Vibrational levels v = 0 to 5 of ¹¹B⁷²Ge

The ⁴Σ⁻ state of ¹¹B⁷²Ge, not rotating and with electron spin ignored, is modelled in cm⁻¹ on the whole line by

H = −3.973 d²/dx² + V, V = 25550y² − 600y³ + 1100y⁴ + 1500y⁵ + 500y⁶, y = 1 − e⁻ˣ < 1.

Here x = 1.5(r − 1.992) for a bond length r in Å, and the reduced mass 9.5478 u gives the kinetic coefficient K = 3.973. V was fitted to CCSD(T)/def2-TZVPP energies from 1.74 to 2.43 Å (rms error 0.7 cm⁻¹ about its unrounded minimum) and made to keep a single well outside that range; the rounded numbers define H.

Enclose the eigenvalues E₀ < … < E₅. Could a single Morse curve have these 6 levels? All claims are about this model, not about experiment.

Bounds, including derived ones and any figure marked "at least", are rounded outwards (lower ones down, upper ones up). Unless stated otherwise, widths and differences come from the printed numbers.

A lower bound on E₅ from a trial function needs one on E₆ first. The Morse curve M = 25700(y − 0.0007)² − 8 lies under V, since V − M ≈ 7.987 + 35.98y − 150y² − 600y³ + 1100y⁴ + 1500y⁵ + 500y⁶ is never negative for y ≤ 1 (Sturm's theorem). Its levels, 638.6335(v + ½) − 3.973(v + ½)² − 8, are lower bounds by the min–max principle: E₀ ≥ 310.3, E₁ ≥ 941.0, E₂ ≥ 1563.7, E₃ ≥ 2178.5, E₄ ≥ 2785.3, E₅ ≥ 3384.3 and E₆ ≥ 3975.2.

As trial functions take φ_v = exp(−(79.84 − v)x − 80.4e⁻ˣ) L_v^(159.68 − 2v)(160.8e⁻ˣ), with L a Laguerre polynomial. They are the eigenfunctions of a Morse curve close to 25682(y − 0.000746)², and their mean energies ε and variances σ² are rational. Kato's inequalities, ε − σ²/(β − ε) ≤ E_v ≤ ε + σ²/(ε − α) for E_(v−1) ≤ α < ε < β ≤ E_(v+1), pass each level's best bound so far to its neighbour. Going down, the first step is 3389.47616 − 18.666/(3975.2 − 3389.47616) for E₅. Going up from E₀ ≤ 317.7242, the first step is 947.23713 + 10.481/629.51293 for E₁.

v | ε | σ² | lower | upper
0 | 317.72418 | 5.693 | 317.7151 | 317.7242
1 | 947.23713 | 10.481 | 947.2202 | 947.2538
2 | 1569.11934 | 9.9649 | 1569.1031 | 1569.1354
3 | 2183.42131 | 9.3351 | 2183.4059 | 2183.4366
4 | 2790.19146 | 11.555 | 2790.1721 | 2790.2106
5 | 3389.47616 | 18.666 | 3389.4442 | 3389.5074

Lehmann's method uses all functions at once: if (H − λ)(H − 3975.2) is negative on a j-dimensional space, at least j levels lie between λ and 3975.2, and as at most 6 lie below that, E_(6−j) > λ. Take exp(−(74.84 + k)x − 80.4e⁻ˣ) for k = 0, …, N − 1, which span φ₀ to φ₅ at N = 6. With Ritz values from above, the widths, in parts per million of the fundamental (629.5 cm⁻¹), are as follows. The first row is the table above, and the others are taken before rounding. Only the first row's time includes optimizing the exponents.

functions | E₀ | E₁ | E₂ | E₃ | E₄ | E₅ | time
one each | 14 | 53 | 51 | 49 | 61 | 100 | 700 ms
N = 6 | 0.0015 | 0.096 | 1.5 | 4.6 | 12 | 45 | 8 ms
N = 10 | <0.001 | <0.001 | <0.001 | <0.001 | <0.001 | 3.3 | 10 ms
N = 14 | <0.001 | <0.001 | <0.001 | <0.001 | <0.001 | <0.001 | 10 ms

Combining the same 6 functions divides the width by 9300 for E₀, and by 2.2 for E₅. For v = 2 and 3, ε is provably below E_v (by up to 0.0016), so the mean alone would have been a false upper bound. The best of these enclosures for ¹¹B⁷²Ge, rounded outwards, are:

v | E_v | E_v − 2E_(v−1) + E_(v−2)
0 | [317.71636, 317.71637] | –
1 | [947.23667, 947.23668] | –
2 | [1569.12098, 1569.12099] | [−7.63602, −7.63598]
3 | [2183.42197, 2183.42198] | [−7.58334, −7.58330]
4 | [2790.18921, 2790.18922] | [−7.53377, −7.53373]
5 | [3389.46922, 3389.46923] | [−7.48725, −7.48721]

A Morse spectrum has equal second differences, so these levels are not one. Extrapolating it from the lowest three gives 10E₂ − 15E₁ + 6E₀ for v = 5. That lies in [3388.95776, 3388.95807], and is too low by at least 0.51 cm⁻¹.

Gaps and ratios use the printed bounds unless stated. Intermediate decimals and uncertified values are each rounded from full precision.